The monomer–dimer gas on a two-dimensional net with coordination 6

The infinite net has sites A, B, C and D in each cell (r₁,r₂). The bonds are A–B, A–B(−1,0), A–C, A–C(0,−1), A–D, A–D(−1,−1), B–C, B–C(1,0), B–D, B–D(0,−1), C–D, C–D(−1,0) and their translates, where a bare letter means cell 0. Dimers cover bonds, no two sharing a site, with activity z = 1/2. Bound the pressure p = lim (ln Z)/N per site.

Bounds are rounded outwards (lower ones down, upper ones up). Gaps and percentages come from the printed numbers.

By Heilmann–Lieb the matching polynomial's roots are real, with squares x ≤ 4(6 − 1) = 20. So p is the mean of g(x) = ½ ln(1 + (1/2)x), whose derivatives alternate in sign. By Godsil, ⟨xᵏ⟩ counts closed walks of length 2k on the tree of self-avoiding paths.

From A or D, the paths of 1, 2, … steps number 6, 30, 138, 620, 2744, and the closed walks of 2, 4, … steps 6, 6² + 6×5 = 66, 6³ + 2×6×30 + 6×5² + 138 = 864, then 12284 and 183258.
From B or C, the paths of 1, 2, … steps number 6, 30, 138, 616, 2738, and the closed walks of 2, 4, … steps 6, 6² + 6×5 = 66, 6³ + 2×6×30 + 6×5² + 138 = 864, then 12280 and 183104.
With eight rings of 3 bonds per cell, the mean first departs from that on the tree of all non-reversing paths at k = 3: 876 − 6×8/4 = 864.

For k = 0, 1, …, the moments mₖ = ⟨xᵏ⟩ begin 1, 6, 66, 864, 12282, 183181, 2819397, 44369142. The means of (20 − x)xᵏ begin 14, 54, 456, 4998, 62459, 844223.

A Gauss, Radau or Lobatto rule replaces the spectrum by a few weighted nodes with the same moments up to order K, fixing none, one or both ends of x's range as nodes. The others are the roots of a polynomial that is orthogonal under the weight which vanishes at those ends. The rule integrates a Hermite interpolant of g, whose remainder has one sign, so rules with a node at 0 give lower bounds and the others upper bounds.
K = 1: Lobatto gives (7/10) g(0) + (3/10) g(20), so p ≥ 0.359.
   Gauss gives g(6), so p ≤ 0.694.
K = 2: Radau gives (5/11) g(0) + (6/11) g(11), so p ≥ 0.510.
   Radau gives (98/113) g(27/7) + (15/113) g(20) ≈ 0.4659 + 0.1592, so p ≤ 0.626.
K = 3: Lobatto gives (289/760) g(0) + 0.5534 g(76/9) + (69/1040) g(20) ≈ 0 + 0.4574 + 0.0795, so p ≥ 0.536.
   Gauss, from the roots of 5x² − 78x + 138, gives 0.6561 g((39 − √831)/5) + 0.3439 g((39 + √831)/5) ≈ 0.23021 + 0.35282, so p ≤ 0.584.
K = 4: Radau, from the roots of 23x² − 463x + 1781, gives (521/1781) g(0) + 0.46843 g(5.179) + 0.23904 g(14.95) ≈ 0 + 0.299 + 0.255, so p ≥ 0.554.
   Radau, from the roots of 289x² − 3779x + 5163, gives 0.58332 g(1.5500) + 0.3821 g(11.53) + 0.03459 g(20) ≈ 0.1674 + 0.3652 + 0.0415, so p ≤ 0.575.
K = 5: Lobatto, from the roots of 10326x² − 182283x + 583550, gives 0.26005 g(0) + 0.44038 g(4.2012) + 0.281205 g(13.4516) + 0.018360 g(20) ≈ 0 + 0.24917 + 0.28747 + 0.02201, so p ≥ 0.5586.
   Gauss, from the roots of 3126x³ − 77141x² + 463788x − 392286, gives 0.47697 g(1.0079) + 0.34655 g(7.8912) + 0.17648 g(15.778) ≈ 0.0973 + 0.2770 + 0.1928, so p ≤ 0.5671.
K = 6: Radau, from the roots of 392286x³ − 11445420x² + 93729407x − 185892439, gives 0.2151 g(0) + 0.38069 g(2.9207) + 0.26803 g(9.9512) + 0.13622 g(16.304) ≈ 0 + 0.17137 + 0.23958 + 0.15079, so p ≥ 0.5617.
   Radau, from the roots of 9105222x³ − 202515360x² + 1060914149x − 746447103, gives 0.43580 g(0.83026) + 0.339037 g(6.72173) + 0.215413 g(14.6897) + 0.009745 g(20) ≈ 0.075660 + 0.249645 + 0.228515 + 0.011684, so p ≤ 0.5656.

Gaps are relative to the last row's midpoint, p ≈ 0.563, and K = 9 is skipped.
K | p ≥ | p ≤ | gap/p
6 | 0.5617 | 0.5656 | 0.69%
7 | 0.5624 | 0.5642 | 0.32%
8 | 0.56305 | 0.56385 | 0.14%
10 | 0.56332 | 0.56351 | 0.034%
11 | 0.563358 | 0.563443 | 0.015%
These rules and 11 exact moments took 2 s. The Mayer series begins 3/2 − 33/8 + 18 − 6141/64 ≈ −80.58, with growing terms. Over a range of z, K = 8 gives:
z | p ≥ | p ≤
1/8 | 0.243254 | 0.243258
1/4 | 0.382639 | 0.382716
1/2 | 0.56305 | 0.56385
1 | 0.7796 | 0.7842
2 | 1.024 | 1.040
5 | 1.374 | 1.424

The covered share of the sites is ρ = ⟨zx/(1 + zx)⟩. Its derivatives in x alternate too, and the rules without the top node are Padé approximants. These are the first few.
ρ ≤ 6z/(1 + 6z) = 0.7500
ρ ≥ 6z/(1 + 11z) ≥ 0.4615
ρ ≤ (30z + 138z²)/(5 + 78z + 138z²) ≤ 0.6306
ρ ≥ (138z + 1260z²)/(23 + 463z + 1781z²) ≥ 0.5487
ρ ≤ (18756z + 256530z² + 392286z³)/(3126 + 77141z + 463788z² + 392286z³) ≤ 0.5930
K = 11 gives 0.57789 ≤ ρ ≤ 0.57855. The Bethe approximation, which ignores rings, gives p ≈ 0.5654, and that lies 0.35% of p above the upper bound. As z → ∞, the upper rule for ½⟨ln x⟩ puts the entropy of close-packed dimers at most 0.5199 per site, where the Brègman–Kahn–Lovász bound ln(6!)/12 is 0.5483.